A moment hierarchy for spins 1/2 on a polyhedron of 10 triangles, 6 pentagons and 3 hexagons

All 22 sites have spin s = 1/2. H = Σ J Sᵢ·Sⱼ over 39 bonds:
J = 1 on the path 1–2–…–22, 1–8, 1–22, 2–14, 3–5, 3–14, 4–12, 5–7, 6–11, 7–9, 9–19, 10–19, 11–17, 12–17, 13–15, 15–21, 16–21, 18–20, 20–22
It has 4,194,304 states and 6 site symmetries. Enclose its ground-state energy E₀.

Bounds are rounded outwards (lower ones down, upper ones up). Gaps and percentages come from the printed bounds.

Luttinger–Tisza. As a matrix, J + diag(μ) ⪰ 0 for μ = 2.9 on {1}, 2 on {2,8,22}, 1.99 on {3,7,9,14,20,21}, 1.75 on {4,6,10,13,16,18}, 2.28 on {5,15,19} and 2.99 on {11,12,17}. Then H + ½Σ μSᵢ² is a sum of squares, and E₀ ≥ −½Σ μ s(s+1) = −½(2.9×0.75 + 3×2×0.75 + 6×1.99×0.75 + 6×1.75×0.75 + 3×2.28×0.75 + 3×2.99×0.75) ≥ −17.6813. With s² instead, unentangled states have ⟨H⟩ ≥ −5.8938.

Or split H into solvable pieces and their symmetry images, and add up the minima. S(A) sums the spins on the sites A:
  S₁·S(2,8,22) ≥ −(1/2)×(3/2 + 1) = −1.25
  0.5 S₁₁·S(6,10,12) ≥ −0.5×(1/2)×(3/2 + 1) = −0.625 [6 images]
  0.5 S(2,3,14)² ≥ 0.5×(1/2)×(3/2) = 0.375; likewise S(7,8,9)² and S(20,21,22)²
  0.5 S(3,4,5)² ≥ 0.5×(1/2)×(3/2) = 0.375; likewise S(5,6,7)², S(9,10,19)², S(13,14,15)², S(15,16,21)² and S(18,19,20)²
Pairs in several pieces get their full J: 2×0.5 = 1 on 4–12, 11–12 (and pairs equivalent by symmetry). Subtract the squares' s(s+1) terms, 13.5×0.75 = 10.125. So E₀ ≥ −1.25 − 6×0.625 + 3×0.375 + 6×0.375 − 10.125 = −11.75. Luttinger–Tisza's optimum would make S₁·S(2,8,22) ≈ −2.17, below its minimum.

Singlets on 1–22, 2–14, 3–4, 5–7, 6–11, 8–9, 10–19, 12–13, 15–21, 16–17, 18–20 give E₀ ≤ −11×0.75 = −8.25.

Matrix-product states of spin 0 keeping 10, 30, 100 and 300 multiplets (5 s) certify E₀ ≤ −9.8021, −9.9514, −9.9984 and −9.9994. From below, minimize ⟨H⟩ over moments that obey ⟨O†O⟩ ≥ 0 for O in a growing span of operators, and two commutator conditions that any ground state meets. Quadratics are Sᵢ·Sⱼ, Sᵢ×Sⱼ and the symmetric traceless tensors SᵢᵃSⱼᵇ. Gaps are relative to the best trial energy, −9.9994:
  the identity and the 22 spins, which is Luttinger–Tisza with the best μ (46 moments, <0.1 s): E₀ ≥ −17.6735, gap 77%
  + quadratics on the 39 bonds (386 moments, 0.2 s): E₀ ≥ −11.2613, gap 13%
  + ⟨[H, Sᵢ·Sⱼ×Sₖ]⟩ = 0 on connected sites, where it needs no new moments (386 moments, 0.2 s): E₀ ≥ −11.1925, gap 12%
  + ⟨[O†, [H, O]]⟩ ≥ 0 on bonds (390 moments, 0.4 s): E₀ ≥ −10.9648, gap 9.7%
So −0.49840 ≤ E₀/22 ≤ −0.45451. Entanglement gains at least −5.8938 + 9.9994 = 4.1056, and the enclosure's width, 0.9654, is 24% of that.

The quadratics gain 6.4122 in reaching −11.2613. That bound barely changes without Sᵢ·Sⱼ, falls to −11.5098 (4% of the gain lost) without Sᵢ×Sⱼ and barely changes without the tensors.

Uncertified mean ⟨Sᵢ·Sⱼ⟩ in the last relaxation (trial state in brackets), for 51 of the 231 pairs:
  distance 1: −0.409 (−0.365) on 3 pairs like 1–2, −0.258 (−0.248) on 6 pairs like 2–3, −0.210 (−0.256) on 6 pairs like 3–4, −0.288 (−0.197) on 6 pairs like 3–5, −0.207 (−0.178) on 3 pairs like 3–14, −0.222 (−0.204) on 6 pairs like 4–5, −0.459 (−0.419) on 6 pairs like 4–12
  distance 2: 0.104 (0.075) on 6 pairs like 1–3
  distance 3: −0.034 (−0.032) on 6 pairs like 1–4
  distance 4: 0.008 (0.015) on 3 pairs like 1–11
The pieces' gap of 18% arises as the trial state's unrounded correlations give S₁·S(2,8,22) ≈ −1.10 against −1.25, 0.5 S₁₁·S(6,10,12) ≈ −0.49 against −0.625, 0.5 S(2,3,14)² ≈ 0.45 against 0.375 and 0.5 S(3,4,5)² ≈ 0.47 against 0.375.

With ⟨H⟩ at most the trial energy, quadratics and commutators certify that in any ground state ⟨Sᵢ·Sⱼ⟩, averaged over the 3 pairs like 3–14, is in [−0.712, 0.25], which leaves its sign open. Likewise S(S+1) ≤ 20.7, so the total spin is at most 4.